The spatial extent of cyanogen chloride from energy bounds alone

Cyanogen chloride, ClCN, is linear, in the order Cl–C–N along z. It has Cl–C = 1.64 Å and C–N = 1.16 Å. Ĥ is the Coulomb Hamiltonian of 10 electrons (20 more are frozen) in 9 orbitals: 2π⁴ 9σ² 3π⁴ of Hartree–Fock (RHF) in cc-pVDZ, and the 4 virtual combinations closest to the STO-3G space. Its rounded integrals define a finite-basis problem, not the continuum one. Energies are in mEh, with totals counted from E(RHF) = −551.789 Eh. The Fock levels are 2π −596 (61% on Cl), 9σ −585 (88% on N), 3π −465 (42% on N), 10σ 271 (49% on C), 4π 288 (51% on C) and 11σ 1151 (52% on C). Percentages are uncertified weights of orbitals on atoms and, below, of vectors in excitations i → a of the RHF determinant (only the largest are listed).

ψ is the lowest of 1386 ¹A₁ states (in C₂v), and A is the spatial extent, Σr² over the 10 active electrons, about the centre of nuclear charge (in a₀²). Operators are projected on these states. Enclose ⟨A⟩ in ψ from the concavity of the lowest energy of Ĥ + λA, using a sharp floor under the second level and these trial states, found anew at each λ in fixed orbitals: Ritz vectors in the Hartree–Fock determinant's Krylov spaces. Bounds are rounded outwards. Widths are taken from the printed bounds; other table entries, intermediate steps and diagnostics use unrounded values.

As exceptions, the worked example's bounds on ⟨A⟩, its δ, each λ* and ratios quoted in the text come from the printed numbers. The Ritz bound U is rounded up, and Temple's L down.

Shell by shell, RHF gives 4×7.123 (2π) + 2×16.593 (9σ) + 4×9.825 (3π) ≈ 100.98. A's spectrum lies between A₋ = 53.6 and A₊ = 120.9. With ψ as a trial state, the lowest ¹A₁ level of Ĥ + λ(A − 101) obeys E₀(λ) ≤ E₀(0) + λ(⟨A⟩ − 101). So ⟨A⟩ is enclosed by a Ritz bound U ≥ E₀(0) and Temple's L = E − σ²/(β − E) ≤ E₀(±λ), where E and σ are a trial state's mean energy and spread. β is the second level (at λ = 0, 87% 3π → 4π) rounded down, and is proved by an untimed Cholesky factorization after lifting the lowest state. λ is in mEh per a₀².

Krylov 6 (6 functions) has U = −98.466. At λ = 5, L = −102.4074 − 17.996²/(289 + 102.4074) ≈ −103.235, so ⟨A⟩ ≥ 101 + (−103.235 + 98.466)/5 ≈ 100.0. At λ = −5, L = −98.0472 − 16.230²/(301 + 98.0472) ≈ −98.708, so ⟨A⟩ ≤ 101 + (−98.466 + 98.708)/5 ≈ 101.1.
λ | E | σ | β | L | ⟨A⟩
−20 | −117.428 | 21.3 | 294 | −118.528 | ≤ 102.1
−10 | −101.099 | 16.6 | 302 | −101.786 | ≤ 101.4
−5 | −98.047 | 16.2 | 301 | −98.708 | ≤ 101.1
−2 | −97.879 | 16.5 | 299 | −98.566 | ≤ 101.1
−1 | −98.103 | 16.7 | 298 | −98.803 | ≤ 101.4
0 | −98.467 | 16.8 | 297 | −99.184 | –
1 | −98.971 | 17.0 | 296 | −99.706 | ≥ 99.7
2 | −99.618 | 17.3 | 294 | −100.374 | ≥ 100.0
5 | −102.407 | 18.0 | 289 | −103.235 | ≥ 100.0
10 | −109.920 | 19.5 | 273 | −110.912 | ≥ 99.7
20 | −135.860 | 24.5 | 189 | −137.705 | ≥ 99.0

Summed over excited states, the uncertified curvature −E₀″(0) is χ = 2×1.39²/598 (38% 3π → 4π) + 2×5.55²/717 (44% 2π → 4π) + 2×1.88²/1295 (18% 3π³ → 10σ² 4π) + 2×2.67²/1396 (22% 9σ → 11σ) + … ≈ 0.141. If the uncertainty δ = U − L(0) = 0.718 and χ stayed constant, ±λ would give a width of 2δ/λ + χλ, which is least, 0.90, at λ* = √(1.436/0.141) ≈ 3.2. Of the actual 1.1, rounding aside, about 71% comes from curvature, 23% from the errors of L and the rest from the error of U. Upper bounds E cannot replace L: doing so at λ = ±0.02 would claim [100.5643, 100.5671], and miss the true 100.5621.

For each trial space, trying round λ in a range set by λ*, the excitation gap and A's spread, and with the width in units of 0.414, the distance from RHF's 100.976 to the uncertified true 100.562:
trial | dimension | ms each | δ | λ* | best λ tried | lower | upper | width
RHF | 1 | <0.1 | 530 | 87 | ±20 | A₋ | A₊ | 160
Krylov 2 | 2 | 5 | 73 | 32 | ±20 | 93 | 108 | 36
Krylov 4 | 4 | 10 | 4.8 | 8.3 | ±10 | 99.3 | 101.9 | 6.3
Krylov 6 | 6 | 14 | 0.72 | 3.2 | ±5 | 100.0 | 101.1 | 2.7
Krylov 8 | 8 | 19 | 0.13 | 1.4 | ±1 | 100.35 | 100.77 | 1.0
Krylov 12 | 12 | 28 | 0.0041 | 0.24 | ±0.2 | 100.526 | 100.597 | 0.17
Krylov 16 | 16 | 35 | 7.9×10⁻⁵ | 0.033 | ±0.05 | 100.556 | 100.568 | 0.029

From Krylov 6 to Krylov 16, δ shrinks 9100-fold and the width 92-fold. The RHF value, 100.9757, is first excluded by Krylov 8, and Krylov 16 proves that correlation in this space lowers ⟨A⟩ by 0.407 to 0.420 a₀². Of the uncertified shift, −0.414, changes of occupation (chiefly 2π −0.035, 9σ −0.016, 3π −0.087, 10σ +0.008 and 4π +0.123) supply −0.209. The other −0.205 is off-diagonal, A_pq times the density matrix, with its largest terms from 2π–3π (4×0.920×(−0.0253) ≈ −0.093), 9σ–10σ (2×1.19×(−0.0344) ≈ −0.082) and 9σ–11σ (2×3.28×(−0.00883) ≈ −0.058).

Varying C–N, with new orbitals but λ kept near its best value above, Krylov 16 gives:
C–N | RHF value | β − U | δ | λ | lower | upper
1.00 Å | 94.75 | 462 | 2.1×10⁻⁵ | ±0.02 | 94.5409 | 94.5450
1.16 Å | 100.98 | 396 | 7.9×10⁻⁵ | ±0.05 | 100.556 | 100.568
1.40 Å | 109.28 | 271 | 0.00014 | ±0.05 | 108.313 | 108.331
1.60 Å | 115.98 | 201 | 0.0014 | ±0.1 | 114.315 | 114.376
1.90 Å | 127.71 | 118 | 0.11 | ±0.2 | 123.9 | 125.1

So ⟨A⟩ rises at each step from 1.00 Å to 1.90 Å.